Raising a lower bound a few operators at a time: 6 electrons in 5 orbitals of cis-diazene with its N2–N3 bond stretched to 1.80 Å

cis-diazene (H₂N₂, SMILES [H]/N=N\[H], with its heavy atoms numbered from the left), with its N2–N3 bond stretched from 1.20 to 1.80 Å. Bond lengths in Å: N3–H4 1.04. We keep 6 electrons in 5 localized RHF/6-31G* orbitals, and freeze the other 10. Filled in the mean field: 1 = σ(N3–H4), 2 = sp(N3), 3 = π(N2–N3). Empty: 4 = π*(N2–N3), 5 = σ*(N3–H4).

Let a_p and b_p remove an up and a down electron from orbital p, and E_pq = a_p†a_q + b_p†b_q. Then H = Σ h_pq E_pq + ½ Σ (pq|rs) (E_pq E_rs − δ_qr E_ps) is defined by these rounded integrals, with h_pq = h_qp and (pq|rs) = (qp|rs) = (rs|pq). Any others are set to zero. That can drop small repulsion integrals. With that and the rounding, this H is only a model of the active space. Energies are in millihartree.
h11 = −3402, h22 = −3300, h33 = −2404, h44 = −2429, h55 = −2308, h12 = −273, h15 = −469, h25 = −7, h34 = 623
(11|11) = 777, (11|22) = 501, (11|33) = 393, (11|44) = 420, (11|55) = 674, (22|22) = 787, (22|33) = 431, (22|44) = 470, (22|55) = 484, (33|33) = 447, (33|44) = 474, (33|55) = 359, (44|44) = 519, (44|55) = 384, (55|55) = 652
(12|12) = 18, (13|13) = 23, (14|14) = 27, (15|15) = 169, (23|23) = 43, (24|24) = 54, (25|25) = 37, (34|34) = 198, (35|35) = 11, (45|45) = 15
(11|12) = 29, (11|15) = 64, (11|25) = 48, (11|34) = −162, (22|12) = 7, (22|15) = 139, (22|25) = −44, (22|34) = −186, (33|12) = 11, (33|15) = 79, (33|25) = −8, (44|12) = 15, (44|15) = 96, (44|25) = −6, (55|12) = 14, (55|15) = 10, (55|25) = 38, (55|34) = −141
(12|15) = 21, (12|25) = 19, (12|34) = −16, (13|14) = −25, (13|23) = 18, (13|24) = −20, (13|35) = 12, (13|45) = −15, (14|23) = −19, (14|24) = 22, (14|35) = −14, (14|45) = 17, (15|25) = −14, (15|34) = −57, (23|24) = −48, (23|35) = 8, (23|45) = −11, (24|35) = −10, (24|45) = 13, (25|34) = −6, (35|45) = −12

E₀ is the lowest energy of this finite-basis H for 6 electrons with total spin 0. ⟨H⟩ is linear in the moments γ_pq = ⟨E_pq⟩ and Γ(pq|rs) = ⟨E_pq E_rs⟩ − δ_qr γ_ps, the spin-free one- and two-electron reduced density matrices (RDMs). As H is real, we can take the state to be real, with γ_pq = γ_qp and Γ(pq|rs) = Γ(rs|pq) = Γ(qp|sr). Minimizing ⟨H⟩ over all values of the moments that meet a chosen set of necessary conditions is a semidefinite program, and gives a lower bound (the variational 2-RDM method, or bootstrap).

Our operators are the excitations E_pq, the triplet excitations M_pq = √6 b_p†a_q, the singlet pairs S_pq = b_q a_p + b_p a_q, the triplet pairs T_pq = √6 a_q a_p, the hole pairs S† and T†, and c_p = √2 a_p and c†. The square roots only clear fractions. Averaging a state over all directions of its spin leaves γ and Γ unchanged, so we always do so, for trial states too. Then γ and Γ determine the averages of our operators' products. Normal ordering gives
⟨E_pq†E_rs⟩ = δ_pr γ_qs + Γ(qp|rs)
⟨M_pq†M_rs⟩ = 3δ_pr γ_qs − Γ(qp|rs) − 2Γ(qs|rp)
⟨S_pq†S_rs⟩ = Γ(pr|qs) + Γ(ps|qr)
⟨T_pq†T_rs⟩ = Γ(pr|qs) − Γ(ps|qr)
For holes, add 2δ_pq w_rs + 2δ_rs w_pq − δ_ps w_rq − δ_rq w_ps to each Γ(pq|rs), where w = δ − γ.

The N-representability conditions that we impose are:
- Sum rules, two for the number of electrons and one for the total spin: Σ γ_pp = 6, Σ_r Γ(pq|rr) = 5γ_pq and Σ_r Γ(pr|rq) = −γ_pq.
- Box bounds: 0 ≤ γ_pp ≤ 2, 0 ≤ Γ(pp|qq) ≤ 4, and any other γ is within ±1 and Γ within ±2.
- ⟨A†A⟩ ≥ 0 for each single operator A above.
- The square O†O has ⟨O†O⟩ ≥ 0 for every real combination O of the operators in a chosen basis, so that their moment matrix ⟨A†B⟩ is positive semidefinite. It has a block for each type of operator, and the constant 1 counts as type E. Complete blocks give the P (S, T), Q (S†, T†) and G (E, M) conditions.

This H is small enough to diagonalize, so we do that first. To make a trial state, we take the main kets of the exact lowest state, and optimize and round their amplitudes. This trial state, which we don't normalize, gives an upper bound. In its kets, pq creates the singlet pair a_p†b_q† + a_q†b_p†, and pp creates a_p†b_p†.
ψ = 50|11 22 33⟩ − 27|11 22 44⟩ − 5|22 33 55⟩ + 3|22 44 55⟩ − |11 33 44⟩ − |11 33 55⟩ − |12 33 55⟩ − |13 22 45⟩
Its energy is U ≈ −11196.512, and its correlation energy, counted from its first ket, is 128. The orbitals hold 1.98, 2.00, 1.55, 0.45 and 0.02 electrons. By the gap we mean U minus the lower bound, and by a gain or loss a rise or fall of the lower bound. We also solve with complete blocks beforehand, and use that bound and E₀ to judge our progress and decide when to stop.

We start with the operators that come nearest to annihilating ψ, those whose ⟨A†A⟩ in ψ is under 0.5 times its average over all states with this number and spin:
Block E: E12, E13, E14, E15, E21, E23, E24, E25, E35, E44, E45, E55
Block M: all but M31, M32, M34, M41, M42, M43, M51, M52, M53 and M54
Block S: S15, S25, S34, S35, S45, S55
Block S†: all but S33†, S35†, S44†, S45† and S55†
Block T: T15, T25, T34, T35, T45
Block T†: all but T35† and T45†
Block c: c4, c5
Block c†: c1†, c2†
The bound is then −13143.

At each step we look for single operators or small groups that would rule out the current minimizer, and shortlist them, mainly by cheap estimates that use ψ. We try each candidate by solving again, and keep the one that raises the bound most per operator. Those that we show or work through are picked afterwards: the winner, and a sample that favours large gains and violations. Choices are made before rounding, and ties or very near ties are broken arbitrarily. Gains, losses and computed bounds follow from the rounded gaps, so a very small gain or loss shows as zero. Moments, matrix entries, weights and other diagnostics are each rounded from unrounded values, so they can disagree in the last digits, or show as zero when small. Numbers are computed in floating point unless they are called proved. Proved bounds are rounded outwards, and the windows between them come from the printed numbers, as do percentages. By the minimizer we mean the optimal moments, taken near their analytic centre if they aren't unique.

The dual solution is a certificate: it writes ⟨H⟩ as the bound plus nonnegative terms, such as weighted squares. A term's slack is its value in ψ, so the slacks add up to the gap and show where the bound, or ψ, falls short. In a tight certificate, an operator's square can therefore have a large weight only if the operator nearly annihilates ψ. A certificate's split into squares isn't unique, so squares that we quote in different places can come from different splits.

Step 1. The gap is 1946. We try 40 candidates, and show 13.
Slack in each block or other part of the certificate, leaving out any that rounds to zero: box bounds 1870, single operators 55, E 7, M 6, S 2, S† 5, T† 1.
Terms with most slack, taking at most one from each block: 169(2 + Γ(15|15)) has 304; 198(2 + Γ(34|34)) has 231; 114(2 − Γ(15|43)) has 230.
(a) The minimizer has Γ(15|43) = 2 (−0.02 in ψ; coefficient −114 in ⟨H⟩, counting every term with this moment), Γ(13|45) = 2 (0.04 in ψ; coefficient −30 in ⟨H⟩), Γ(11|44) = 0, Γ(14|41) = 0, Γ(33|55) = 0 and Γ(35|53) = 0. For O = S14 − S35,
⟨O†O⟩ = [Γ(11|44) + Γ(14|41)] + [Γ(33|55) + Γ(35|53)] − 2[Γ(13|45) + Γ(15|43)] = 0.00 + 0.00 − 8.00 = −8.00, against 0.43 in ψ.
Adding S14 would constrain Γ(15|43) and Γ(13|45), whose box-bound terms have slack 230 + 59 = 289. It gains 120.
(b) The minimizer has Γ(15|25) = 2 (0.03 in ψ; coefficient −28 in ⟨H⟩) and Γ(15|15) = −2 (−0.20 in ψ; coefficient 169 in ⟨H⟩). For A = S11†, B = S12† and C = S55†,
⟨A†A⟩ = 4 − 4γ11 + 2Γ(11|11) = 0
⟨A†B⟩ = −2γ12 + 2Γ(11|12) = 0, ⟨B†B⟩ = 2 − γ11 − γ22 + Γ(11|22) + Γ(12|21) = 0
⟨A†C⟩ = 2Γ(15|15) = −4, ⟨B†C⟩ = 2Γ(15|25) = 4, ⟨C†C⟩ = 4 − 4γ55 + 2Γ(55|55) = 4
So O = A − B + C has ⟨O†O⟩ = −12, against 3.1 in ψ.
Adding S55† would constrain Γ(15|15), Γ(25|25) and Γ(15|25), whose box-bound terms have slack 304 + 73 + 55 = 432. It gains 436.
(c) The minimizer has Γ(15|15) = −2 (−0.20 in ψ; coefficient 169 in ⟨H⟩), γ11 = 2, γ55 = 0, Γ(11|55) = 0 and Γ(15|51) = 0. For O = M15 − 0.6 M51,
⟨O†O⟩ = [3γ55 − 2Γ(11|55) − Γ(15|51)] + 0.36[3γ11 − 2Γ(11|55) − Γ(15|51)] + 3.6Γ(15|15) = 0.00 + 2.16 − 7.20 = −5.04, against 1.5 in ψ.
Adding M51 would constrain Γ(15|15) and Γ(15|25), whose box-bound terms have slack 304 + 55 = 359. It gains 356.
Gains from other candidates: E31 → 178; E51 → 342; E52 → 124; E54 → 134; M31 → 352; M32 → 194; S13 → 108; S24 → 48; S33† and S44† → 740; S33†, S44† and S55† → 1216.
We keep S55†, which puts a singlet pair into σ*(N3–H4). To see why S11† and S55† go together, note that S11†|22 33 55⟩ = S55†|11 22 33⟩. These kets have amplitudes −5 and 50 in ψ, so they cancel in S11† + 0.1 S55†. Its square averages to 0.00012 in ψ, against 0.042 for S11† alone. The new certificate has S55† in the square of S11† + 0.22 S22† + 0.19 S55† − 0.17 S12† + …, with weight 223, and its cross terms with S55† supply all of the coefficient 169 of Γ(15|15) in ⟨H⟩.

Step 2. The gap is 1510. We try 44 candidates, and show 12.
(a) The minimizer has Γ(25|43) = 2 (0.00 in ψ; coefficient −12 in ⟨H⟩), Γ(25|34) = 2 (0.00 in ψ; coefficient −12 in ⟨H⟩), Γ(34|34) = −2 (−0.83 in ψ; coefficient 198 in ⟨H⟩), γ33 = 1.96, γ44 = 0.15, γ55 = 0.07, Γ(25|52) = −0.06 and Γ(34|43) = −0.14. For O = E25 − E34 − 0.8 E43,
⟨O†O⟩ = [γ55 + Γ(25|52)] + [γ44 + Γ(34|43)] + 0.64[γ33 + Γ(34|43)] − 2Γ(25|43) − 1.6Γ(25|34) + 1.6Γ(34|34) = 0.01 + 0.01 + 1.16 − 4.00 − 3.20 − 3.20 = −9.22, against 0.11 in ψ.
Adding E34 and E43 would constrain Γ(34|34), Γ(15|43), Γ(15|34), Γ(25|34) and Γ(25|43), whose box-bound terms have slack 231 + 230 + 224 + 24 + 24 = 733. They gain 755, and separately they gain 247 and 212.
(b) The minimizer has Γ(13|13) = −2 (0.00 in ψ; coefficient 23 in ⟨H⟩), γ11 = 1.91 and Γ(13|31) = −1.88. For O = E13 + E31,
⟨O†O⟩ = [γ33 + Γ(13|31)] + [γ11 + Γ(13|31)] + 2Γ(13|13) = 0.08 + 0.03 − 4.00 = −3.89, against 0.47 in ψ.
Adding E31 would constrain Γ(13|23), Γ(13|45) and Γ(13|13), whose box-bound terms have slack 72 + 59 + 46 = 177. It gains 174.
(c) The minimizer has Γ(13|23) = −2 (0.00 in ψ; coefficient 36 in ⟨H⟩) and Γ(14|24) = −2 (0.00 in ψ; coefficient 44 in ⟨H⟩). For A = S12†, B = S33† and C = S44†,
⟨A†A⟩ = 2 − γ11 − γ22 + Γ(11|22) + Γ(12|21) = 0.01
⟨A†B⟩ = 2Γ(13|23) = −4, ⟨B†B⟩ = 4 − 4γ33 + 2Γ(33|33) = 0
⟨A†C⟩ = 2Γ(14|24) = −4, ⟨B†C⟩ = 2Γ(34|34) = −4, ⟨C†C⟩ = 4 − 4γ44 + 2Γ(44|44) = 3.52
So O = A + B + 0.8C has ⟨O†O⟩ = −19, against 0.2 in ψ.
Adding S33† and S44† would constrain Γ(34|34), Γ(24|24), Γ(14|24), Γ(23|23) and 5 more, whose box-bound terms have slack 231 + 106 + 88 + 87 + 224 = 736. They gain 780, and separately they gain 225 and 257.
Gains from other candidates: E32 → 197; E34 → 247; M31 → 348; M32 → 193; M41 → 303; M41, M42 and M53 → 478; S14 → 118; S44 → 29; S44† → 257.
We keep S33† and S44†. Note that S33†|11 22 44⟩ = S44†|11 22 33⟩. These kets have amplitudes −27 and 50 in ψ, so they cancel in S33† + 0.54 S44†. Its square averages to 0.0012 in ψ, against 0.90 for S33† alone. The new certificate has S44† in the square of S33† + 0.59 S44† + 0.27 S22† + 0.22 S12† + …, with weight 84, and its cross terms with S44† supply all of the coefficient 198 of Γ(34|34) in ⟨H⟩.

Step 3. The gap is 730. We try 43 candidates, and show 9.
Slack by part: box bounds 701, E 5, M 4, S 1, S† 19.
Terms with most slack: 114(2 − Γ(15|43)) has 230; 114(2 − Γ(15|34)) has 224.
(a) The minimizer has Γ(23|45) = 2 (0.00 in ψ; coefficient −22 in ⟨H⟩) and Γ(25|43) = 2 (0.00 in ψ; coefficient −12 in ⟨H⟩). For A = S24† and B = S35†,
⟨A†A⟩ = 2 − γ22 − γ44 + Γ(22|44) + Γ(24|42) = 0.01
⟨A†B⟩ = Γ(23|45) + Γ(25|43) = 4, ⟨B†B⟩ = 2 − γ33 − γ55 + Γ(33|55) + Γ(35|53) = 0.41
So O = A − B has ⟨O†O⟩ = −7.6, against 0.45 in ψ.
Adding S35† would constrain Γ(15|43), Γ(13|45), Γ(23|45) and Γ(25|43), whose box-bound terms have slack 230 + 59 + 44 + 24 = 357. It gains 166.
(b) The minimizer has Γ(15|43) = 2 (−0.02 in ψ; coefficient −114 in ⟨H⟩), Γ(13|45) = 2 (0.04 in ψ; coefficient −30 in ⟨H⟩), Γ(11|44) = 0.80, Γ(14|41) = −0.39, Γ(33|55) = 0.06 and Γ(35|53) = −0.02. For O = S14 − S35,
⟨O†O⟩ = [Γ(11|44) + Γ(14|41)] + [Γ(33|55) + Γ(35|53)] − 2[Γ(13|45) + Γ(15|43)] = 0.41 + 0.04 − 8.00 = −7.55, against 0.43 in ψ.
Adding S14 would constrain Γ(15|43) and Γ(13|45), whose box-bound terms have slack 230 + 59 = 289. It gains 119.
(c) The minimizer has Γ(25|43) = 2 (0.00 in ψ; coefficient −12 in ⟨H⟩), Γ(23|45) = 2 (0.00 in ψ; coefficient −22 in ⟨H⟩), γ33 = 1.58, γ44 = 0.42, Γ(22|33) = 3.14, Γ(23|32) = −1.56, Γ(44|55) = 0.07 and Γ(45|54) = 0.01. For O = M23 + 0.9 M54,
⟨O†O⟩ = [3γ33 − 2Γ(22|33) − Γ(23|32)] + 0.81[3γ44 − 2Γ(44|55) − Γ(45|54)] − 1.8[Γ(23|45) + 2Γ(25|43)] = 0.02 + 0.90 − 10.80 = −9.88, against 1.1 in ψ.
Adding M54 would constrain Γ(15|43), Γ(13|45), Γ(23|45) and Γ(25|43), whose box-bound terms have slack 230 + 59 + 44 + 24 = 357. It gains 254.
Gains from other candidates: E34 → 240; E34, E43 and E52 → 495; M32 → 36; M34 → 153; M53 → 220; S23 → 46.
We keep M54, which moves an electron from π*(N2–N3) to σ*(N3–H4) and flips its spin.

In tables, O combines the new operators, and perhaps some already in the basis, so that its square has a negative average at the minimizer.

Step 4. The gap is 476. We try 39 candidates, and show 7.
Slack by part: box bounds 431, E 2, M 22, S 1, S† 19, T† 1.
The off-diagonal moments that lower the minimizer's energy most, relative to ψ, are Γ(15|34) = 2 (0.03 in ψ; coefficient −114 in ⟨H⟩), Γ(15|43) = 1.35 (−0.02 in ψ; coefficient −114 in ⟨H⟩), γ15 = 0.06 (0.00 in ψ; coefficient −938 in ⟨H⟩) and Γ(14|35) = 2 (0.03 in ψ; coefficient −28 in ⟨H⟩).
The minimizer has Γ(13|45) = −2 (0.04 in ψ; coefficient −30 in ⟨H⟩), Γ(15|43) = 1.35 (−0.02 in ψ; coefficient −114 in ⟨H⟩), Γ(11|44) = 1.09, Γ(14|41) = −0.52, Γ(33|55) = 0.07 and Γ(35|53) = −0.03. For O = T35 + 0.8 T14,
⟨O†O⟩ = [Γ(33|55) − Γ(35|53)] + 0.64[Γ(11|44) − Γ(14|41)] + 1.6[Γ(13|45) − Γ(15|43)] = 0.10 + 1.03 − 5.36 = −4.23, against 1.0 in ψ.
Adding T14 would constrain Γ(13|45), whose box-bound term has slack 55. It gains 51.
Other candidates:
add | O | ⟨O†O⟩ | in ψ | gain
E43 | E25 − 0.7 E43 | −2.1 | 0.76 | 217
M43 | M25 + 0.7 M43 | −6.4 | 2.3 | 136
M51 | M15 − 0.2 M51 | −0.12 | 0.060 | 2
M53 | M24 + 0.7 M53 | −6.2 | 2.3 | 182
S13 | S45 − 0.9 S13 | −6.0 | 1.1 | 103
S23 | S45 − 0.8 S23 | −5.4 | 1.0 | 46
We keep E43, which moves an electron from π(N2–N3) to π*(N2–N3).

Step 5. The gap is 259.4. We try 42 candidates, and show 14.
Slack by part: box bounds 182, E 28, M 24, S 1, S† 24.
Terms with most slack: 28(2 − Γ(14|35)) has 55; 27(2 + Γ(13|45)) has 55.
(a) The minimizer has Γ(15|43) = 1.33 (−0.02 in ψ; coefficient −114 in ⟨H⟩), γ44 = 0.53, γ55 = 0.16, Γ(15|51) = −0.01 and Γ(34|43) = −0.02. For O = E15 − 0.9 E34,
⟨O†O⟩ = [γ55 + Γ(15|51)] + 0.81[γ44 + Γ(34|43)] − 1.8Γ(15|43) = 0.15 + 0.41 − 2.39 = −1.83, against 0.42 in ψ.
Adding E34 gains 116.4.
(b) The minimizer has Γ(14|35) = 2 (0.03 in ψ; coefficient −28 in ⟨H⟩), Γ(15|34) = 0.45 (0.03 in ψ; coefficient −114 in ⟨H⟩), γ33 = 1.49, Γ(11|44) = 0.97, Γ(14|41) = −0.48, Γ(33|55) = 0.22 and Γ(35|53) = −0.10. For O = M14 + 0.5 M53,
⟨O†O⟩ = [3γ44 − 2Γ(11|44) − Γ(14|41)] + 0.25[3γ33 − 2Γ(33|55) − Γ(35|53)] − [Γ(14|35) + 2Γ(15|34)] = 0.13 + 1.03 − 2.90 = −1.74, against 1.1 in ψ.
Adding M53 would constrain Γ(14|35) and Γ(24|35), whose box-bound terms have slack 55 + 40 = 95. It gains 98.0.
(c) The minimizer has Γ(14|35) = 2 (0.03 in ψ; coefficient −28 in ⟨H⟩). For A = S13† and B = S45†,
⟨A†A⟩ = 2 − γ11 − γ33 + Γ(11|33) + Γ(13|31) = 0.04
⟨A†B⟩ = Γ(14|35) + Γ(15|34) = 2.45, ⟨B†B⟩ = 2 − γ44 − γ55 + Γ(44|55) + Γ(45|54) = 1.46
So O = A − 0.8B has ⟨O†O⟩ = −2.9, against 0.88 in ψ.
Adding S45† would constrain Γ(14|35) and Γ(24|35), whose box-bound terms have slack 55 + 40 = 95. It gains 106.0.
Gains from other candidates: E31 → 48.5; E42 → 38.5; E53 → 90.1; E54 → 77.3; M34, M43 and M51 → 182.0; M43 → 89.9; T13 → 14.8; T14 → 47.1; T23 → 24.6; T35† → 78.8; T45† → 61.9.
We keep E34, which moves an electron from π*(N2–N3) to π(N2–N3). Note that E34|11 22 44⟩ = E43|11 22 33⟩. These kets have amplitudes −27 and 50 in ψ, so they cancel in E34 + 0.54 E43. Its square averages to 0.0014 in ψ, against 0.45 for E34 alone. The new certificate has E34 in the square of E34 + 0.61 E43 − 0.39 E15 + 0.23 E25 + …, with weight 69, and its cross terms with E34 supply −54 of the coefficient −114 of Γ(15|43) in ⟨H⟩.

Step 6. The gap is 143.0. We try 37 candidates, and show 10.
Slack by part: box bounds 95, E 19, M 12, S 1, S† 15, T† 1.
Terms with most slack: 28(2 − Γ(14|35)) has 55; 20(2 − Γ(24|35)) has 40; the square of E15 + 0.31 E25 − 0.27 E43 − 0.11 E55 + … with weight 192 has 17.
(a) The minimizer has Γ(14|35) = 2 (0.03 in ψ; coefficient −28 in ⟨H⟩), γ33 = 1.57, γ55 = 0.10, Γ(11|55) = 0.01, Γ(15|34) = 0.35, Γ(15|51) = 0.00, Γ(33|44) = 0.03 and Γ(34|43) = −0.02. For O = M15 + 0.6 M43,
⟨O†O⟩ = [3γ55 − 2Γ(11|55) − Γ(15|51)] + 0.36[3γ33 − 2Γ(33|44) − Γ(34|43)] − 1.2[2Γ(14|35) + Γ(15|34)] = 0.28 + 1.68 − 5.22 = −3.26, against 1.6 in ψ.
Adding M43 would constrain Γ(14|35) and Γ(24|35), whose box-bound terms have slack 55 + 40 = 95. It gains 88.0.
(b) The minimizer has Γ(14|35) = 2 (0.03 in ψ; coefficient −28 in ⟨H⟩). For A = S13† and B = S45†,
⟨A†A⟩ = 2 − γ11 − γ33 + Γ(11|33) + Γ(13|31) = 0.02
⟨A†B⟩ = Γ(14|35) + Γ(15|34) = 2.35, ⟨B†B⟩ = 2 − γ44 − γ55 + Γ(44|55) + Γ(45|54) = 1.57
So O = A − 0.7B has ⟨O†O⟩ = −2.5, against 0.67 in ψ.
Adding S45† would constrain Γ(14|35) and Γ(24|35), whose box-bound terms have slack 55 + 40 = 95. It gains 104.6.
(c) The minimizer has Γ(24|35) = 2 (0.00 in ψ; coefficient −20 in ⟨H⟩), γ44 = 0.45, Γ(24|42) = −0.43 and Γ(35|53) = −0.05. For O = E24 − 0.7 E53,
⟨O†O⟩ = [γ44 + Γ(24|42)] + 0.49[γ33 + Γ(35|53)] − 1.4Γ(24|35) = 0.02 + 0.74 − 2.80 = −2.04, against 0.75 in ψ.
Adding E53 would constrain Γ(14|35) and Γ(24|35), whose box-bound terms have slack 55 + 40 = 95. It gains 89.2.
Gains from other candidates: E31 → 15.3; E42 → 38.9; M31 → 6.4; M53 → 96.0; S13 → 53.6; T14 → 10.8; T45† → 60.5.
We keep S45†, which puts a singlet pair into π*(N2–N3) and σ*(N3–H4). Note that S13†|13 22 45⟩ = −2 S45†|11 22 33⟩. These kets have amplitudes −1 and 50 in ψ, so they cancel in S13† − 0.04 S45†. Its square averages to 0.0052 in ψ, against 0.0079 for S13† alone. The new certificate has S45† in the square of S13† + 0.71 S23† − 0.54 S14† − 0.09 S45† + …, with weight 150, and its cross terms with S45† supply all of the coefficient −28 of Γ(14|35) in ⟨H⟩.

If a square averages to −v at the minimizer, forcing it up to zero should raise the bound by about kv²/2, where k is its stiffness. A new operator often gains more than that, since it allows other squares too. One extra solve gives the stiffness of every square: 1/k = gᵀ(∇²Φ)⁻¹g, where g is the gradient of that average with respect to the independent moments, and Φ = −μ Σ log det is the interior-point solver's barrier, summed over the blocks and scalar inequalities, at the central path's point with μ = gap/200. These estimates can be a poor guide, so we leave them out at steps where box bounds account for much of the gap, and out of a step's table, or its set of worked examples, if that has an estimate far above the gap.

Step 7. The gap is 38.4. We try 34 candidates, and show 11.
Slack by part: E 13.2, M 11.1, S 0.5, S† 13.3, T† 0.3.
Terms with most slack: the square of E15 − 0.27 E43 − 0.14 E34 − 0.13 E55 + … with weight 146 has 11; the square of S11† + 0.31 S22† + 0.22 S55† − 0.16 S12† + … with weight 182 has 10; the square of M13 + 0.73 M23 + 0.34 M54 + 0.09 M14 + … with weight 45 has 8.
(a) The minimizer has Γ(13|45) = 0.73 (0.04 in ψ; coefficient −30 in ⟨H⟩), γ33 = 1.56, γ44 = 0.45, Γ(13|31) = −1.51 and Γ(45|54) = 0.00. For O = E13 − 0.8 E54,
⟨O†O⟩ = [γ33 + Γ(13|31)] + 0.64[γ44 + Γ(45|54)] − 1.6Γ(13|45) = 0.05 + 0.29 − 1.17 = −0.83, against 0.24 in ψ.
Adding E54 would give the enlarged matrix the lowest eigenvalue −0.50, whose eigenvector's square has stiffness 79, which suggests a gain of 10. It gains 14.5.
(b) The minimizer has Γ(15|34) = 0.31 (0.03 in ψ; coefficient −114 in ⟨H⟩), Γ(15|15) = −0.38 (−0.20 in ψ; coefficient 169 in ⟨H⟩), γ11 = 1.92, γ55 = 0.082, Γ(15|43) = −0.15, Γ(15|51) = −0.005 and Γ(34|43) = −0.02. For O = E15 − 0.2 E43 + 0.2 E51,
⟨O†O⟩ = [γ55 + Γ(15|51)] + 0.04[γ33 + Γ(34|43)] + 0.04[γ11 + Γ(15|51)] − 0.4Γ(15|34) + 0.4Γ(15|15) − 0.08Γ(15|43) = 0.077 + 0.062 + 0.077 − 0.124 − 0.152 + 0.012 = −0.048, against 0.071 in ψ.
Adding E51 would give eigenvalue −0.082 and stiffness 3800, so we expect 13. It gains 13.8.
(c) The minimizer has Γ(11|55) = 0.01 and Γ(33|44) = 0.03. For O = M15 + 0.7 M34,
⟨O†O⟩ = [3γ55 − 2Γ(11|55) − Γ(15|51)] + 0.49[3γ44 − 2Γ(33|44) − Γ(34|43)] − 1.4[2Γ(13|45) + Γ(15|43)] = 0.23 + 0.64 − 1.83 = −0.96, against 0.65 in ψ.
Adding M34 would give eigenvalue −0.67 and stiffness 22, so we expect 4.9. It gains 9.4.
Gains from other candidates: E31 → 12.7; E41 → 2.1; M31 → 5.3; M34 and M43 → 13.9; S11 → 3.1; S14 → 7.1; T14 → 8.6; T35† → 12.6.
We keep E54, which moves an electron from π*(N2–N3) to σ*(N3–H4). The new certificate has E54 in the square of E13 + 0.74 E14 + 0.73 E23 − 0.32 E54 + …, with weight 46, and its cross terms with E54 supply all of the coefficient −30 of Γ(13|45) in ⟨H⟩.

Step 8. The gap is 23.89. We try 34 candidates, and show 7.
Slack by part: E 8.4, M 3.2, S 0.6, S† 11.5, T† 0.2.
Terms with most slack: the square of S11† − 0.36 S12† + 0.35 S22† − 0.24 S15† + … with weight 167 has 7; the square of E15 − 0.64 E25 − 0.49 E34 − 0.43 E43 + … with weight 75 has 5.
(a) The minimizer has Γ(15|34) = 0.29 (0.03 in ψ; coefficient −114 in ⟨H⟩). For A = E15, B = E34, C = E43 and D = E51,
⟨A†A⟩ = γ55 + Γ(15|51) = 0.061
⟨A†B⟩ = Γ(15|43) = −0.128, ⟨B†B⟩ = γ44 + Γ(34|43) = 0.38
⟨A†C⟩ = Γ(15|34) = 0.289, ⟨B†C⟩ = Γ(34|34) = −0.76, ⟨C†C⟩ = γ33 + Γ(34|43) = 1.60
⟨A†D⟩ = Γ(15|15) = −0.33, ⟨B†D⟩ = Γ(15|34) = 0.29, ⟨C†D⟩ = Γ(15|43) = −0.13, ⟨D†D⟩ = γ11 + Γ(15|51) = 1.93
So O = A − 0.6B − 0.4C + 0.2D has ⟨O†O⟩ = −0.092, against 0.022 in ψ.
Adding E51 would give eigenvalue −0.069 and stiffness 4100, so we expect 10. It gains 8.04.
(b) The minimizer has Γ(22|55) = 0.12 (0.05 in ψ). For A = M25, B = M51 and C = M52,
⟨A†A⟩ = 3γ55 − 2Γ(22|55) − Γ(25|52) = 0.012
⟨A†B⟩ = −3Γ(15|25) = −0.31, ⟨B†B⟩ = 3γ11 − 2Γ(11|55) − Γ(15|51) = 5.79
⟨A†C⟩ = −3Γ(25|25) = 0.28, ⟨B†C⟩ = 3γ12 − 2Γ(12|55) − Γ(15|52) = 0.03, ⟨C†C⟩ = 3γ22 − 2Γ(22|55) − Γ(25|52) = 5.76
So O = A + 0.05B − 0.05C has ⟨O†O⟩ = −0.018, against 0.015 in ψ.
Adding M51 and M52 would give eigenvalue −0.067 and stiffness 190, so we expect 0.43. They gain 1.40, and separately they gain 0.62 and 0.16.
Gains from other candidates: E42 → 1.03; M32 → 0.10; M34 and M43 → 2.59; S11, S33 and S44 → 5.57; T35† and T45† → 0.89.
We keep E51, which moves an electron from σ(N3–H4) to σ*(N3–H4). Note that E15|22 33 55⟩ = E51|11 22 33⟩. These kets have amplitudes −5 and 50 in ψ, so they cancel in E15 + 0.1 E51. Its square averages to 0.0013 in ψ, against 0.022 for E15 alone. The new certificate has E51 in the square of E15 − 0.57 E25 − 0.46 E34 + 0.17 E51 + …, with weight 116, and its cross terms with E51 supply −18 of the coefficient −114 of Γ(15|34) in ⟨H⟩.

Step 9. The gap is 15.85. We try 33 candidates, and show 7.
Slack by part: E 4.6, M 3.1, S 0.6, S† 7.3, T† 0.3.
Terms with most slack: the square of S11† + 0.68 S22† − 0.52 S15† − 0.39 S25† + … with weight 107 has 3.4; the square of M45 + 0.86 M35 − 0.15 M23 − 0.15 M24 + … with weight 41 has 2.7.
add | lowest eigenvector of the enlarged matrix | eigenvalue −v | eigenvector's square in ψ | k | kv²/2 | gain
E31 | 0.7 E45 − 0.7 E35 + 0.2 E13 − 0.2 E31 + … | −0.012 | 0.017 | 3300 | 0.24 | 0.56
E52 | 0.7 E25 − 0.6 E15 + 0.3 E34 + 0.07 E52 + … | −0.0089 | 0.012 | 21000 | 0.83 | 1.27
M34, M43 | 0.6 M34 − 0.5 M44 + 0.4 M15 − 0.3 M43 + … | −0.085 | 0.010 | 68 | 0.25 | 2.14
S11 | 0.9 S55 − 0.3 S15 + 0.2 S25 + 0.1 S11 + … | −0.040 | 0.0089 | 1400 | 1.1 | 1.66
S11, S33, S44 | 0.6 S55 + 0.6 S44 + 0.5 S34 + 0.3 S33 + … | −0.087 | 0.0061 | 220 | 0.83 | 5.00
S33, S44 | 0.6 S34 + 0.6 S44 + 0.3 S33 + 0.3 S55 + … | −0.071 | 0.0058 | 420 | 1.1 | 2.66
T45† | 0.8 T23† − 0.5 T24† + 0.3 T13† − 0.07 T45† + … | −0.019 | 0.023 | 1100 | 0.20 | 0.43
We keep S11, S33 and S44. The new certificate has S11 in the square of S55 − 0.54 S15 + 0.31 S25 + 0.11 S11 + …, with weight 65, and its cross terms with S11 supply 28 of the coefficient 169 of Γ(15|15) in ⟨H⟩.

Steps 10 to 16, showing only what we keep:
step | gap | add | O | ⟨O†O⟩ | in ψ | gain
10 | 10.85 | E52 | E25 − 0.8 E15 − 0.1 E51 + 0.1 E52 + 0.07 E43 | −0.0094 | 0.015 | 1.29
11 | 9.56 | S35† | S24† − 0.2 S35† | −0.019 | 0.019 | 1.13
12 | 8.43 | S22 | S55 + 0.1 S11 + 0.05 S22 | −0.0049 | 0.0077 | 0.54
13 | 7.89 | E31 | E45 − 0.2 E31 | −0.0073 | 0.022 | 0.36
14 | 7.53 | E11, E33 | E34 − 0.8 E55 + 0.7 E44 − 0.64 E11 + 0.63 E33 + 0.5 E43 | −0.012 | 0.010 | 0.95
15 | 6.58 | S12 | S55 + 0.1 S11 − 0.06 S12 + 0.03 S22 | −0.0031 | 0.0035 | 0.41
16 | 6.17 | M43, M51 | M15 − 0.1 M51 + 0.06 M43 | −0.012 | 0.010 | 0.46

With 21 operators added, the bound is −11202.22 and the gap is 5.71. We stop here, because little is left to gain in this way.

To judge what completing one block would gain, we can add up kv²/2 over the negative eigenvectors that it would have at the last minimizer:
block | lowest eigenvalue | Σ kv²/2 | gain
E | −0.0028 | 0.22 | 0.54
M | −0.0084 | 0.01 | 0.37
S | −0.0022 | 0.01 | 0.03
T | 0.0015 | 0 | 0.00
T† | −0.0016 | 0.04 | 0.09
Completing every block, which gives all of P, Q and G, would leave a gap of 4.70. Adding the T1 and T2 conditions as well, ⟨O†O + OO†⟩ ≥ 0 for every cubic O, would leave 1.963.

Call an orbital full if it holds over 1.5 electrons in ψ, empty if under 0.5, and otherwise half-full. This is what the bound loses when a whole class of operators is taken out of the basis, leaving aside the constant and any linear operators:
block | takes electrons from | puts them into | operators | loss
E | full | full | 7 | 2.80
E | empty | full | 6 | 159.9
E | full | empty | 3 | 142.5
E | empty | empty | 4 | 1.94
M | full | full | 7 | 0.47
M | empty | full | 5 | 0.49
M | full | empty | 2 | 0.46
M | empty | empty | 4 | 0.37
S | full, full | – | 4 | 1.24
S | empty, full | – | 4 | 0.75
S | empty, empty | – | 3 | 1.49
S† | – | full, full | 6 | 99.7
S† | – | empty, full | 6 | 39.1
S† | – | empty, empty | 3 | 22.22
T | empty, full | – | 4 | 0.00
T | empty, empty | – | 1 | 0.00
T† | – | full, full | 3 | 0.74
T† | – | empty, full | 5 | 0.92

The sum-of-squares certificate for the conditions that we chose, rounded to rational numbers and verified in exact arithmetic, proves E₀ ≥ −11202.23. These are some of its main squares:
weight | operator | slack
321 | E15 − 0.25 E25 + 0.16 E11 − 0.15 E34 + … | 0.8
83 | S55 − 0.38 S15 + 0.13 S25 + 0.1 S11 + … | 0.2
83 | S15† − 0.67 S11† + 0.59 S25† − 0.27 S34† + … | 0.2
71 | E34 − 0.63 E55 + 0.59 E44 − 0.59 E11 + … | 0.2
49 | S33† + 0.53 S44† + 0.18 S11† + 0.04 S25† + … | 0.1
24 | E25 + 0.65 E11 − 0.65 E33 − 0.62 E44 + … | 0.1
Since E15 puts an electron into the nearly full σ(N3–H4), it nearly annihilates ψ, and its square averages to only 0.022 there.

With the trial state, we have proved −11202.23 ≤ E₀ ≤ −11196.51, a window of 5.72, or 4.5% of ψ's correlation energy. Our earlier diagonalization gave E₀ ≈ −11198.45, so the lower bound is off by 3.78 and the upper by 1.94.